Density-matrix conditions for a seven-site cluster with 13 bonds in the Hubbard model

The seven sites have one orbital each, and the 13 bonds are 1–2–…–7, 1–4, 1–7, 2–4, 2–5, 2–6, 2–7 and 3–7. The Hamiltonian is H = −t Σ hᵢⱼ + U Σ nᵢ↑nᵢ↓, where hᵢⱼ = Σσ (c†ᵢσ cⱼσ + h.c.) hops along a bond. Here t = 1 and U = 4, so energies are in units of t.

We bound E₀, the lowest energy of this finite lattice model with eight electrons and any spin, by minimizing ⟨H⟩ under conditions that every two-electron density matrix obeys. The dual solutions are verified in interval arithmetic.

Bounds are rounded outwards (lower ones down, upper ones up). Gaps, gains and their percentages come from the printed numbers.

The one-electron levels are −3.909, −0.784, −0.618, 0, 1.465, 1.618 and 2.227, so eight free electrons close a shell below a gap of 1.465. The best determinant found, which breaks spin symmetry with |n↑ − n↓| up to 0.77, gives E₀ ≤ −1.398 and a Lanczos vector of spin 0 over 1225 determinants gives E₀ ≤ −2.326, a correlation energy of 0.928.

Averaged over spin rotations and the four permutations of the sites that preserve H, the one- and two-electron density matrices have 245 distinct entries, which fix ⟨H⟩ and are tied by ⟨Σnᵢ⟩ = 8 and ⟨c†c(Σnᵢ − 8)⟩ = 0. Condition D asks for ⟨A†A⟩ ≥ 0 for every combination A of products cc, which gives blocks of 28 singlet and 21 triplet pairs. Alone, it lets all 28 electron pairs take the ground state of two electrons with the one-body terms divided by 7. That energy is at least −0.9537 for a singlet and −0.6704 for a triplet, so E₀ ≥ 28×(−0.9537) = −26.7036. This puts 7.24 electrons in one orbital.

Q does the same for c†c†, and G for c†c less a constant, with 49 charge and 49 spin operators. T1 and T2 ask for ⟨A†A + AA†⟩ ≥ 0 with A made of ccc or of c†cc, in which three-electron terms cancel; T2 has 343 spin-½ and 147 spin-3/2 operators. Symmetry splits the blocks further.

conditions | largest block | seconds | E₀ ≥ | gap/correlation energy
DQ | 14 | 0.08 | −3.830 | 162%
DG | 21 | 0.1 | −3.357 | 111%
DQG | 21 | 0.1 | −2.907 | 63%
DQG + T1 | 40 | 0.3 | −2.664 | 36%
DQG + T2 terms within a bond | 37 | 0.2 | −2.901 | 62%
DQG + T2 terms on any two sites | 55 | 0.3 | −2.793 | 50%
DQG + T1 + T2 | 124 | 1.4 | −2.530 | 22%

The optima found violate the missing conditions by these lowest eigenvalues, for A with a unit vector of coefficients over distinct products of spin orbitals.

optimum | Q (singlet, triplet) | G (charge, spin) | T1 (spin ½, 3/2) | T2 (spin ½, 3/2)
D | −2.7, −2.7 | −2.9, −22 | −2.8, −2.8 | −22, −22
DQ | imposed | −0.19, −0.29 | −0.11, −0.073 | −0.33, −0.34
DG | −0.15, −0.027 | imposed | −0.16, −0.037 | −0.22, −0.085
DQG | imposed | imposed | −0.064, −0.033 | −0.088, −0.062
DQG + T1 | imposed | imposed | imposed | −0.021, −0.024

A most violated T2 operator at the DQG optimum has 2%, 46% and 52% of its weight on one, two and three sites. Of the 0.377 that T1 and T2 gain together, T1 alone brings 64% and T2 within bonds 2%. Taking one block out of DQG lowers its unrounded bound by 0.342 for Q's singlets, 0.226 for G's spin block, 0.067 for D's singlets, 0.062 for G's charge block and 0.050 for Q's triplets, and by under 0.001 for D's triplets. Some of the uncertified optimal moments compare with the symmetry-averaged trial state's as follows.

moment | DQ | DQG | all five | trial state
⟨n₁⟩ | 1.225 | 1.203 | 1.201 | 1.312
⟨n₂⟩ | 1.004 | 1.041 | 1.011 | 0.854
⟨n₄⟩ | 1.136 | 1.139 | 1.147 | 1.129
⟨n₅⟩ | 1.137 | 1.137 | 1.146 | 1.132
⟨n₁↑n₁↓⟩ | 0.233 | 0.230 | 0.238 | 0.338
⟨n₂↑n₂↓⟩ | 0.092 | 0.144 | 0.142 | 0.127
⟨n₄↑n₄↓⟩ | 0.169 | 0.197 | 0.219 | 0.223
⟨n₅↑n₅↓⟩ | 0.170 | 0.194 | 0.214 | 0.214
⟨h₁₂⟩ | 0.570 | 0.526 | 0.538 | 0.638
⟨h₁₄⟩ | 0.669 | 0.675 | 0.661 | 0.613
⟨h₂₄⟩ | 0.595 | 0.505 | 0.542 | 0.841
⟨h₂₅⟩ | 0.565 | 0.541 | 0.549 | 0.670
⟨h₄₅⟩ | 0.798 | 0.813 | 0.796 | 0.637
⟨S₁·S₂⟩ | −0.067 | −0.078 | −0.081 | −0.052
⟨S₁·S₄⟩ | −0.148 | −0.104 | −0.102 | −0.048
⟨S₂·S₄⟩ | −0.111 | −0.023 | −0.042 | −0.112
⟨S₂·S₅⟩ | −0.110 | −0.064 | −0.054 | −0.061
natural occupation 3 | 1.858 | 1.808 | 1.813 | 1.838
natural occupation 4 | 1.588 | 1.462 | 1.446 | 1.817
natural occupation 5 | 0.484 | 0.603 | 0.551 | 0.201
natural occupation 6 | 0.142 | 0.200 | 0.229 | 0.195

As the electron number N varies, the first three rungs give these lower bounds.

N | best determinant | trial spin | E₀ ≤ | DQ | DG | DQG | last gap/correlation energy
4 | −7.688 | 1 | −8.042 | −8.589 | −8.205 | −8.198 | 44%
5 | −7.278 | 1/2 | −7.674 | −8.666 | −8.066 | −8.043 | 93%
6 | −6.163 | 0 | −6.917 | −8.175 | −7.461 | −7.403 | 64%
7 | −4.204 | 1/2 | −5.244 | −6.792 | −5.953 | −5.887 | 62%
8 | −1.398 | 0 | −2.326 | −3.830 | −3.357 | −2.907 | 63%
9 | 1.910 | 1/2 | 1.009 | 0.147 | 0.022 | 0.762 | 27%
10 | 5.792 | 1 | 5.356 | 5.001 | 4.187 | 5.269 | 20%